Ground-state bootstrap of a Kerr oscillator with two- and three-photon driving

A bosonic mode a has, with no cut-off on the number of quanta,
  H = 0.25a†³a³ − a†²a² − a†a + 3(a†² + a²) + (a†³ + a³) − 0.1(a†³a + a†a³).
Bound its lowest eigenvalue E₀ on both sides.

Bounds, including derived ones, are rounded outwards (lower ones down, upper ones up). Widths and growth factors come from the printed numbers, and keep two significant digits.

Means are taken in a ground state, averaged over complex conjugation, so they are real. The equation of motion is
  [a, H] = 0.75a†²a³ − 0.3a†²a − 2a†a² − 0.1a³ + 3a†² + 6a† − a
For y(m, n) = ⟨a†ᵐaⁿ⟩, stationarity is the recursion
  0.75(m − n) y(m + 2, n + 2) − 0.1(m − 3n) y(m + 2, n) + 0.25(m − n)(3m + 3n − 11) y(m + 1, n + 1) − 0.1(3m − n) y(m, n + 2) − 3n y(m + 2, n − 1) + 3m y(m − 1, n + 2) + 0.3n(n − 21) y(m + 1, n − 1) + 0.25(m − n)(m² + mn + n² − 7m − 7n + 2) y(m, n) − 0.3m(m − 21) y(m − 1, n + 1) − 3n(n − 1) y(m + 1, n − 2) + 3m(m − 1) y(m − 2, n + 1) + 0.1n(n − 1)(n − 32) y(m, n − 2) − 0.1m(m − 1)(m − 32) y(m − 2, n) − n(n − 2)(n − 1) y(m, n − 3) + m(m − 2)(m − 1) y(m − 3, n) = 0
Some of its first cases, as ⟨[O, H]⟩ = 0, are
  O = a: 0.75⟨a†²a³⟩ − 0.1⟨a³⟩ − 2.3⟨a†a²⟩ + 3⟨a²⟩ + 5⟨a⟩ = 0
  O = a²: 1.5⟨a†²a⁴⟩ − 0.2⟨a⁴⟩ − 2.5⟨a†a³⟩ − 0.6⟨a†²a²⟩ + 6⟨a†a²⟩ − 4⟨a²⟩ + 11.4⟨a†a⟩ + 6⟨a⟩ + 6 = 0
  O = a†a²: 0.75⟨a†³a⁴⟩ + 0.1⟨a†a⁴⟩ − ⟨a†²a³⟩ − 3⟨a⁴⟩ + 6⟨a†a³⟩ − 6⟨a³⟩ + 8.4⟨a†a²⟩ + 6⟨a²⟩ + 6⟨a⟩ = 0
  O = a³: 2.25⟨a†²a⁵⟩ − 0.3⟨a⁵⟩ − 1.5⟨a†a⁴⟩ − 0.9⟨a†²a³⟩ + 9⟨a†²a²⟩ − 7.5⟨a³⟩ + 16.2⟨a†a²⟩ + 18⟨a†a⟩ + 17.4⟨a⟩ + 6 = 0
No operator lowers the ground energy, so ⟨O†[H, O]⟩ ≥ 0:
  O = a: −0.75⟨a†³a³⟩ + 0.4⟨a†a³⟩ + 2⟨a†²a²⟩ − 3⟨a³⟩ − 6⟨a²⟩ + ⟨a†a⟩ ≥ 0
  O = a†: 0.75⟨a†³a³⟩ − 0.4⟨a†a³⟩ + 0.25⟨a†²a²⟩ + 3⟨a³⟩ + 5.4⟨a²⟩ − 5⟨a†a⟩ − 1 ≥ 0
  O = a†a: 0.4⟨a†a³⟩ − 9⟨a³⟩ − 12⟨a²⟩ ≥ 0
  O = a²: −1.5⟨a†⁴a⁴⟩ + 0.8⟨a†²a⁴⟩ + 2.5⟨a†³a³⟩ − 6⟨a†a⁴⟩ − 11.4⟨a†a³⟩ + 4⟨a†²a²⟩ − 6⟨a³⟩ − 6⟨a²⟩ ≥ 0
  O = a†²: 1.5⟨a†⁴a⁴⟩ − 0.8⟨a†²a⁴⟩ + 9.5⟨a†³a³⟩ + 6⟨a†a⁴⟩ + 7.4⟨a†a³⟩ − ⟨a†²a²⟩ + 18⟨a³⟩ + 25.2⟨a²⟩ − 31⟨a†a⟩ − 8 ≥ 0

For a short certificate, H equals −40.8 + v†Gv, where the positive pivots of G's Gaussian elimination show that it is a sum of squares:
  v = (a³, a†a², a†²a, a², a†a, a, a†, 1), G = [0.04579, −0.03279, 0, −0.01781, −0.01247, 0.3113, 0, 0.3859; −0.03279, 0.1709, 0.03279, 0.21787, −0.2251, −0.9691, 0.2006, 1.476; 0, 0.03279, 0.03331, 0.01247, 0.02504, −0.2117, −0.2028, −0.0826; −0.01781, 0.21787, 0.01247, 0.38396, −0.46578, −1.16, 0.6141, 3.395; −0.01247, −0.2251, 0.02504, −0.46578, 0.6557, 1.01662, −1.075, −4.805; 0.3113, −0.9691, −0.2117, −1.16, 1.01662, 6.05488, −0.5956, −6.014; 0, 0.2006, −0.2028, 0.6141, −1.075, −0.5956, 2.644, 7.089; 0.3859, 1.476, −0.0826, 3.395, −4.805, −6.014, 7.089, 38.156], pivots ≈ 0.046, 0.15, 0.026, 0.049, 0.0081, 0.0093, 0.0031, 0.11
So E₀ ≥ −40.8.

By themselves, squares O†O with O above degree 3 add nothing, since their leading terms can't cancel. They count in the rows that impose both ⟨O†O⟩ ≥ 0 and ⟨O†[H, O]⟩ ≥ 0. The table has the least and greatest ⟨H⟩ that the constraints allow, for all O up to a degree, from exactly checked semidefinite duals. The width between them is relative to 1.95, the best upper bound's gain over the best coherent state, whose energy is about −37.396.

constraints | free moments | lower | upper | width | seconds
squares only | 15 | −39.74 | none | — | 0.02
both, degree 3 | 18 | −39.74 | 0.09 | 20 | 0.07
both, degree 4 | 23 | −39.365 | −9.48 | 15 | 0.1
both, degree 5 | 28 | −39.34611 | −39.18 | 0.085 | 0.3
both, degree 6 | 33 | −39.34549959 | −39.322 | 0.012 | 0.4
both, degree 7 | 38 | −39.34549949 | −39.3435 | 0.0010 | 1
both, degree 8 | 43 | −39.34549949 | −39.3436 | 9.7×10⁻⁴ | 2

A trial state with 70 oscillator states gives E₀ ≤ −39.34549948. With constraints left out at degree 6, each bound's distance from the opposite end of the best interval, [−39.34549949, −39.34549948], grows by the factor in brackets:

restriction | lower | upper
O above degree 3 only annihilates | −39.445 (×9.0×10⁵) | −12.46 (×1100)
O above degree 3 has at most one creation operator | −39.357 (×1.0×10⁵) | −31.21 (×350)
⟨O†[H, O]⟩ ≥ 0 only to degree 5, stationarity kept | −39.345524 (×220) | −39.264 (×3.5)
⟨O†O⟩ only to degree 5 | −39.34572 (×2000) | −39.284 (×2.6)

With ⟨H⟩ at most the trial state's energy, the constraints bound other means, beside uncertified values.

mean of | certified at degree 6 | an optimum with squares only
a†a | [5.63458, 5.63459] | 5.68
a†²a² | [29.61421, 29.61422] | 29.93
a† + a | [1.58299, 1.58300] | 1.60
a†² + a² | [−8.16856, −8.16855] | −8.11

The best coherent state, rounded to a = 0.8 + 2.1i, gives E₀ ≤ −37.311. The ratio ⟨a†²a²⟩/⟨a†a⟩² is in [0.9327, 0.9328], so the number distribution is narrower than Poisson's.